Error bounds on the dipole moment μ_z of methyl nitrate

Methyl nitrate, CH₃NO₃, has the SMILES CO[N+](=O)[O-], whose order numbers its heavy atoms. The conformer taken has these (x, y, z) in Å and their images under x → −x: C1 (0, 0.08, 1.04), O2 (0, 0.81, −0.20), N3 (0, −0.03, −1.34), O4 (0, −1.23, −1.16), O5 (0, 0.60, −2.38), H on C1 (−0.90, −0.54, 1.13), H on C1 (0, 0.86, 1.79). Ĥ is the Coulomb Hamiltonian of 26 electrons (14 more are frozen) in 15 orbitals: 8a′² 9a′² 10a′² 11a′² 1a″² 12a′² 13a′² 2a″² 14a′² 15a′² 3a″² 16a′² 4a″² of Hartree–Fock (RHF) in cc-pVDZ, and the lowest 2 of the 8 virtual combinations closest to the STO-3G space. Its rounded integrals define a finite-basis problem, not the continuum one. Energies are in mEh, with totals counted from E(RHF) = −318.491 Eh. The Fock levels are 8a′ −1432 (60% on O2), 9a′ −1022 (32% on C1), 10a′ −886 (26% on O4), 11a′ −803 (26% on O4), 1a″ −778 (45% on N3), 12a′ −762 (39% on O5), 13a′ −655 (37% on O2), 2a″ −651 (36% on C1), 14a′ −591 (33% on C1), 15a′ −523 (49% on O4), 3a″ −519 (52% on O2), 16a′ −512 (64% on O5), 4a″ −477 (54% on O5), 5a″ 135 (47% on N3) and 17a′ 328 (41% on O2). Percentages are uncertified weights of orbitals on atoms and, below, of vectors in excitations i → a of the RHF determinant (only the largest are listed).

ψ is the lowest of 2150 ¹A′ states (in Cs), and A is the dipole moment μ_z, Σqz over all charges q, about the centre of nuclear charge (in D). Operators are projected on these states. Enclose ⟨A⟩ in ψ from the means E, a and standard deviations σ, Δ of Ĥ, A in trial states φ: the normalized Møller–Plesset wavefunctions through a given order. A sharp floor under the second level may be used. Bounds are rounded outwards. Widths are taken from the printed bounds; other table entries, intermediate steps and diagnostics use unrounded values.

As an exception, ratios quoted in the text come from the printed numbers. Bounds on sin θ are rounded up, and the worst-case cos θ down.

The one-electron matrix of A has the rounded eigenvalues −11.09, −8.76, −8.65, −4.82, −2.63, −2.58, −1.06, 1.25, 2.09, 2.33, 2.94, 2.97, 7.39, 7.86, 8.62, and the frozen electrons add 18.62. Filling the unrounded ones from either end with 13 pairs gives A₋ = −22.7 ≤ A ≤ A₊ = 50.1. Shell by shell, RHF gives 18.619 (frozen electrons) − 2×1.290 (8a′) − 2×4.113 (9a′) − 2×1.160 (10a′) + 2×0.947 (11a′) + 2×1.807 (1a″) + 2×3.991 (12a′) − 2×4.495 (13a′) − 2×4.530 (2a″) − 2×5.302 (14a′) + 2×1.099 (15a′) − 2×4.082 (3a″) + 2×4.980 (16a′) + 2×4.664 (4a″) ≈ 3.65. The determinant's Δ² = 2×2.21² (4a″ → 5a″) + 2×2.06² (15a′ → 17a′) + 2×1.33² (11a′ → 17a′) + 2×1.16² (16a′ → 17a′) + 2×0.952² (13a′ → 17a′) + 2×0.904² (3a″ → 5a″) + … ≈ 5.51², and its σ² = 328² is 17% 4a″² → 5a″², 9.5% 1a″² → 5a″² and 4.9% 9a′ 1a″ → 5a″ 17a′. The second ¹A′ level (54% 3a″ → 5a″), rounded down, is β = 226. A verified Cholesky factorization of Ĥ − β plus a rank-one term proves that only ψ lies below it (this step needs the whole matrix, and is not timed below).

Write ψ = φ cos θ + χ sin θ, with χ ⊥ φ. Any admixture of levels above β adds to the spread of φ's energy, so (Temple, Eckart) tan θ ≤ σ/(β − E), which for order 1 is 120.8/(226 + 70.8): at worst, sin θ = 0.3770 and cos θ = 0.9262. If B ⪰ 0 has mean b in φ, Cauchy–Schwarz gives ⟨B⟩ ≥ ⟨ψ|B|φ⟩²/b ≥ (b cos θ − Δ sin θ)²/b for a positive bracket (Weinhold). Here a = 3.60 and Δ = 5.072. For B = A + 22.7 the bracket is 26.30×0.9262 − 5.072×0.3770 = 22.45, so ⟨A⟩ ≥ −22.7 + 22.45²/26.30 ≈ −3.6. For B = 50.1 − A the bracket is 46.50×0.9262 − 5.072×0.3770 = 41.16, so ⟨A⟩ ≤ 50.1 − 41.16²/46.50 ≈ 13.7.

The same steps for each trial state, with the milliseconds taken to find it, give:
φ | dimension | ms | E | σ | a | Δ | sin θ ≤ | lower | upper
RHF | 1 | <0.1 | 0.0 | 328 | 3.65 | 5.51 | 0.824 | −18.6 | 39.9
order 1 | 196 | 3 | −70.8 | 121 | 3.60 | 5.07 | 0.377 | −3.6 | 13.7
order 2 | 2150 | 5 | −80.0 | 54.7 | 3.47 | 5.02 | 0.177 | 0.9 | 6.7
order 3 | 2150 | 7 | −81.8 | 28.2 | 3.40 | 4.97 | 0.0914 | 2.2 | 4.7
order 4 | 2150 | 8 | −82.2 | 14.9 | 3.36 | 4.95 | 0.0482 | 2.8 | 4.0
order 6 | 2150 | 11 | −82.3 | 4.45 | 3.34 | 4.94 | 0.0145 | 3.18 | 3.49
order 8 | 2150 | 14 | −82.3 | 1.44 | 3.333 | 4.94 | 0.00466 | 3.286 | 3.380

The RHF value, 3.6524, is first excluded by order 6, and order 8 proves that correlation in this space lowers ⟨A⟩ by 0.272 to 0.367 D. ⟨A⟩ is positive, as order 2 is the first to prove. The width at order 8 is 30% of 0.318, the distance from RHF's 3.652 to the uncertified true 3.334.

Diagonalization (uncertified) gives E₀ = −82.34 and ⟨A⟩ = 3.3337, and locates the slack. For some of the trial states, the table compares the bound on sin θ that an exact E₀ would allow with the true value, and then shows what the error χ is made of and how much it changes ⟨A⟩:
φ | E − E₀ | Eckart's √((E − E₀)/(β − E₀)) | true sin θ | χ | unsigned cosine of χ and (A − a)φ | linear term, sin 2θ ⟨χ, Aφ⟩ | ⟨A⟩ − a
order 1 | 12 | 0.20 | 0.12 | 43% doubles | 0.22 | −0.26 | −0.27
order 2 | 2.3 | 0.087 | 0.054 | 47% doubles | 0.24 | −0.13 | −0.13
order 3 | 0.57 | 0.043 | 0.027 | 36% singles | 0.23 | −0.063 | −0.063
order 4 | 0.15 | 0.022 | 0.014 | 44% doubles | 0.17 | −0.024 | −0.024
order 6 | 0.013 | 0.0064 | 0.0041 | 44% doubles | 0.034 | −0.0014 | −0.0014

At order 2, the bound on sin θ is 3.3 times the truth: it allows for an error only 308 above E₀, while the root-mean-square excitation is 1020.

With order 8's sin θ ≤ 0.00466, other observables are bounded too:
observable | range | RHF | a | Δ | lower | upper
kinetic energy, ½Σp² over the 26 active electrons (in Eh) | [54.8, 67.2] | 55.82 | 55.965 | 1.40 | 55.952 | 55.979
spatial extent, Σr² over the 26 active electrons, about the centre of nuclear charge (in a₀²) | [216.5, 282.3] | 270.11 | 269.39 | 6.73 | 269.33 | 269.46

Varying N3–O4 (moving its two sides rigidly), with new orbitals, order 8 gives:
N3–O4 | β − E | σ | sin θ ≤ | range | a | Δ | lower | upper
1.10 Å | 335 | 1.29 | 0.00386 | [−23.2, 49.8] | 3.461 | 5.01 | 3.421 | 3.501
1.21 Å | 308 | 1.44 | 0.00466 | [−22.7, 50.1] | 3.333 | 4.94 | 3.286 | 3.380
1.40 Å | 268 | 1.09 | 0.00408 | [−21.1, 51.2] | 3.124 | 4.61 | 3.086 | 3.163
1.60 Å | 181 | 6.86 | 0.0380 | [−18.2, 53.8] | 2.86 | 3.91 | 2.53 | 3.24
1.90 Å | 77 | 15.5 | 0.198 | [−17.5, 54.3] | 2.5 | 3.55 | 0.3 | 5.9

So ⟨A⟩ falls at each step up to 1.40 Å.